A two-dimensional exciton near a dielectric interface

At the distance d = 3 begins a medium with 1/9 times the permittivity, so v = 1/r + 0.8/√(r² + 36). In excitonic units the relative motion in the continuum plane has H = −½∇² + V, with V = −v. Enclose E, the lowest level with angular momentum m = 0.

Bounds are rounded outwards (lower ones down, upper ones up), and coefficients so as to lower each tangent and raise the parabola. Gaps and percentages come from the printed numbers.

Near 0, v ≈ 1/r + 2/15, and far out v ≈ 1.8/r − 14.4/r³. Since V ≥ −1.8/r, the Coulomb level with no nodes, n = 1/2, gives E ≥ −1.8²/(2·0.5²) = −162/25. V is convex in 1/r, so it lies above its tangent at r = 0.25, −0.133 − 1.001/r. Hence E ≥ −0.133 − 1.001²/(2·0.5²) ≥ −2.138. V is concave in r², so it lies below the parabola −1.633 + 0.5018r² that touches at r = 1. Its frequency is ω = √1.0036, so E ≤ −1.633 + ω ≤ −0.631.

The positive function ψ = (r + 29)^(0.754) exp(−2.026r) has
  Hψ/ψ = V − 2.052338 + 1/r + 1.540604/(r + 29) + 0.092742/(r + 29)².
Interval arithmetic shows that this exceeds −2.14 everywhere, so by Barta's theorem E does too.
Some values, each from the unrounded v:
r | r·v | V | tangent | parabola | Hψ/ψ
0.01 | 1.00 | −100 | −100 | −1.63 | −2.132
0.05 | 1.01 | −20.1 | −20.2 | −1.63 | −2.133
0.1 | 1.01 | −10.1 | −10.1 | −1.63 | −2.133
0.2 | 1.03 | −5.13 | −5.14 | −1.61 | −2.133
0.4 | 1.05 | −2.63 | −2.64 | −1.55 | −2.133
0.5 | 1.07 | −2.13 | −2.14 | −1.51 | −2.133
0.8 | 1.11 | −1.38 | −1.38 | −1.31 | −2.133
1 | 1.13 | −1.13 | −1.13 | −1.13 | −2.132
2 | 1.25 | −0.626 | −0.634 | 0.374 | −2.129

Temple's E ≥ ⟨H⟩ − variance/(ρ − ⟨H⟩) needs a floor ρ under all but one level of m = 0. The tangent at r = 2.2, with n = 3/2, gives −0.1104 − 1.033²/(2·1.5²) ≥ −0.3476. That is used as ρ. The trial φ = exp(−2r) has Hφ = (−2)exp(−2r) + (V + 1/r)φ, so ⟨H⟩ ≈ 2.0000 − 4.1327 = −2.1327, the first term being kinetic, with variance 9.95e-7. Subtracting 9.95e-7/1.79 gives E ≥ −2.133.

Lehmann's and Ritz's bounds from (1 + (α − 2)r)exp(−αr), with a geometric sequence of α chosen afresh in each row. The moments (uncertified) are Ritz's, and the variance is that of the mixture with the highest Temple bound. Gaps are relative to the binding at the best upper bound.
functions | first α | ratio | ⟨r⟩ | ⟨v⟩ | variance | lower | upper | gap/binding | seconds, given the α
1 | 2 | – | 0.500 | 4.13 | 9.9e-7 | −2.13265654 | −2.13265597 | 2.7e-7 | 0.03

So −2.13265654 ≤ E ≤ −2.13265597. Relative to the binding energy, the earlier lower bounds fall short of the best upper one by 204% (Coulomb), 0.25% (tangent) and 0.34% (Barta).

Some low levels:
m, level | tangent | parabola | lower | upper
0, 1 | −2.138 | −0.631 | −2.1327 | −2.1326
1, 1 | −0.3476 | −0.2375 | −0.3413 | −0.3412
0, 2 | −0.3476 | −0.1379 | −0.3376 | −0.3375
2, 1 | −0.1777 | −0.1379 | −0.1714 | −0.1713
1, 2 | −0.1777 | −0.0886 | −0.1622 | −0.1621
0, 3 | −0.1777 | −0.0605 | −0.1591 | −0.1590
So 2p lies at least 0.0036 below 2s, with which 1/r makes it degenerate. The first two s levels' upper bounds give binding energies in the ratio 6.3, against 9 for 1/r.